Consistent marginals for the spin-1 XXZ J₁–J₃ chain with biquadratic exchange

Each site n ∈ ℤ has a spin Sₙ of length 1 (ħ = 1), and

H = Σₙ [−(SˣₙSˣₙ₊₁ + SʸₙSʸₙ₊₁) − 0.25 SᶻₙSᶻₙ₊₁ + 2 (SˣₙSˣₙ₊₃ + SʸₙSʸₙ₊₃) + 0.5 [SᶻₙSᶻₙ₊₃ + (Sₙ·Sₙ₊₁)²]].

Bound the ground-state energy per site, e, by requiring a cluster's density matrix to look translation invariant.

Gaps and percentages come from the printed, rounded numbers, unless stated otherwise.

On S₁…S₄, sharing each term equally among its copies gives

K = −(1/3) (Sˣ₁Sˣ₂ + Sʸ₁Sʸ₂ + Sˣ₂Sˣ₃ + Sʸ₂Sʸ₃ + Sˣ₃Sˣ₄ + Sʸ₃Sʸ₄) − (1/12) (Sᶻ₁Sᶻ₂ + Sᶻ₂Sᶻ₃ + Sᶻ₃Sᶻ₄) + 2 (Sˣ₁Sˣ₄ + Sʸ₁Sʸ₄) + (1/2) Sᶻ₁Sᶻ₄ + (1/6) [(S₁·S₂)² + (S₂·S₃)² + (S₃·S₄)²],

whose translates add up to H. The lowest sectors of K begin at −2.946 for total Sᶻ = 0 (19 states), −2.902 for ±1 (16) and −2.733 for ±2 (10). So e ≥ −2.946 (bounds are verified and rounded outwards). Averaged over translations, the true state has the same reduced density matrix (marginal) on S₁S₂S₃ and S₂S₃S₄, and minimizing ⟨K⟩ under that condition raises the bound to −2.774. To see what matters, each row below requires one more operator to have the same mean on all its copies in the cluster. Each was picked for its gain and simplicity, from up to 13 tried at that step.

operator | copies' means in the previous optimal density matrix | e ≥ | part of the full gain so far | lost if only this row is dropped (from unrounded values)
SˣₙSˣₙ₊₁ + SʸₙSʸₙ₊₁ | 0.12, 1.29, 0.12 | −2.809 | 80% | 6%
(Sᶻₙ)²(Sᶻₙ₊₁)² | 0.27, 0.44, 0.27 | −2.805 | 82% | 0.9%
(Sᶻₙ)² | 0.54, 0.23, 0.23, 0.54 | −2.801 | 84% | 13%
{Sₙ₊₁·Sₙ, Sₙ·Sₙ₊₂} (anticommutator) | 0.58, 0.20 | −2.787 | 92% | 0.6%
(Sₙ·Sₙ₊₁)² | 1.136, 1.067, 1.124 | −2.782 | 95% | 2%
{Sₙ·Sₙ₊₂, Sₙ₊₂·Sₙ₊₁} (anticommutator) | 0.26, 0.35 | −2.781 | 96% | 0.6%

The multipliers of these conditions add terms that cancel between translates. Rounded, they give the certificate

K′ = −0.37 (Sˣ₁Sˣ₂ + Sʸ₁Sʸ₂) − 0.26 (Sˣ₂Sˣ₃ + Sʸ₂Sʸ₃) − 0.37 (Sˣ₃Sˣ₄ + Sʸ₃Sʸ₄) − 0.083 Sᶻ₁Sᶻ₂ − 0.084 Sᶻ₂Sᶻ₃ − 0.083 Sᶻ₃Sᶻ₄ + 2 (Sˣ₁Sˣ₄ + Sʸ₁Sʸ₄) + 0.5 Sᶻ₁Sᶻ₄ + 0.22 (S₁·S₂)² + 0.06 (S₂·S₃)² + 0.22 (S₃·S₄)² + 0.006 (Sᶻ₁)²(Sᶻ₂)² − 0.012 (Sᶻ₂)²(Sᶻ₃)² + 0.006 (Sᶻ₃)²(Sᶻ₄)² + 0.061 (Sᶻ₁)² − 0.061 (Sᶻ₂)² − 0.061 (Sᶻ₃)² + 0.061 (Sᶻ₄)² + 0.023 {S₂·S₁, S₁·S₃} − 0.023 {S₃·S₂, S₂·S₄} − 0.023 {S₁·S₃, S₃·S₂} + 0.023 {S₂·S₄, S₄·S₃}.

The lowest sectors of K′ begin at −2.782 for total Sᶻ = 0, −2.7833 for ±1 and −2.781 for ±2. So e ≥ −2.784. The last row's −2.781 uses the multipliers before rounding, and the full −2.774 uses all the conditions, in separate certificates.

Matrix-product states of bond dimension χ give e ≤ −1.971 (χ = 2), −2.037 (χ = 4), −2.154 (χ = 8), −2.181 (χ = 16) and −2.189 (χ = 32). The best product state found has −1.997, so the correlation energy is about 0.192. The table's three lower bounds impose no condition, equal means for the terms of H, and equal marginals. The gap from the third to −2.189 is given relative to the correlation energy.

cluster | states | no condition | terms of H | marginals | gap | time
S₁…S₄ | 81 | −2.946 | −2.805 | −2.774 | 305% | 0.4 s
S₁…S₅ | 243 | −2.791 | −2.780 | −2.756 | 295% | 0.3 s

Hence −2.756 ≤ e ≤ −2.189. The lower bound comes from the marginals on S₁…S₅, by a separate certificate that is not printed. On S₁…S₅, operators outside H close 4% of the gap left at −2.780.

uncertified mean (a selection) | optimum on 4 spins | on 5 | trial state
SˣₙSˣₙ₊₁ + SʸₙSʸₙ₊₁ | 0.409 | 0.387 | 0.476
SᶻₙSᶻₙ₊₁ | 0.009 | 0.001 | −0.017
SˣₙSˣₙ₊₃ + SʸₙSʸₙ₊₃ | −1.349 | −1.353 | −1.092
SᶻₙSᶻₙ₊₃ | −0.458 | −0.469 | −0.153
(Sₙ·Sₙ₊₁)² | 1.128 | 1.144 | 1.084
(Sᶻₙ)²(Sᶻₙ₊₁)² | 0.279 | 0.287 | 0.262
(Sᶻₙ)² | 0.529 | 0.537 | 0.512
{Sₙ₊₁·Sₙ, Sₙ·Sₙ₊₂} | 0.336 | 0.318 | 0.261

The optimum has entropy 2.84 bits on S₁…S₄ but 4.07 on S₁S₂S₃, a drop that no translation-invariant state can have. On S₁…S₅ the drop is 1.4 bits.

With coefficient g on O = (Sₙ·Sₙ₊₁)², equal marginals within S₁…S₅ and freshly optimized trial states with χ ≤ 16 give:

g | e ≥ | e ≤ | product state | gap | ⟨O⟩ at the optimum | in the trial state
0.25 | −3.044 | −2.453 | −2.258 | 303% | 1.162 | 1.094
0.5 | −2.756 | −2.181 | −1.997 | 313% | 1.144 | 1.083
0.75 | −2.472 | −1.911 | −1.737 | 322% | 1.129 | 1.073
1 | −2.191 | −1.644 | −1.478 | 330% | 1.116 | 1.065
1.5 | −1.639 | −1.114 | −0.963 | 348% | 1.095 | 1.052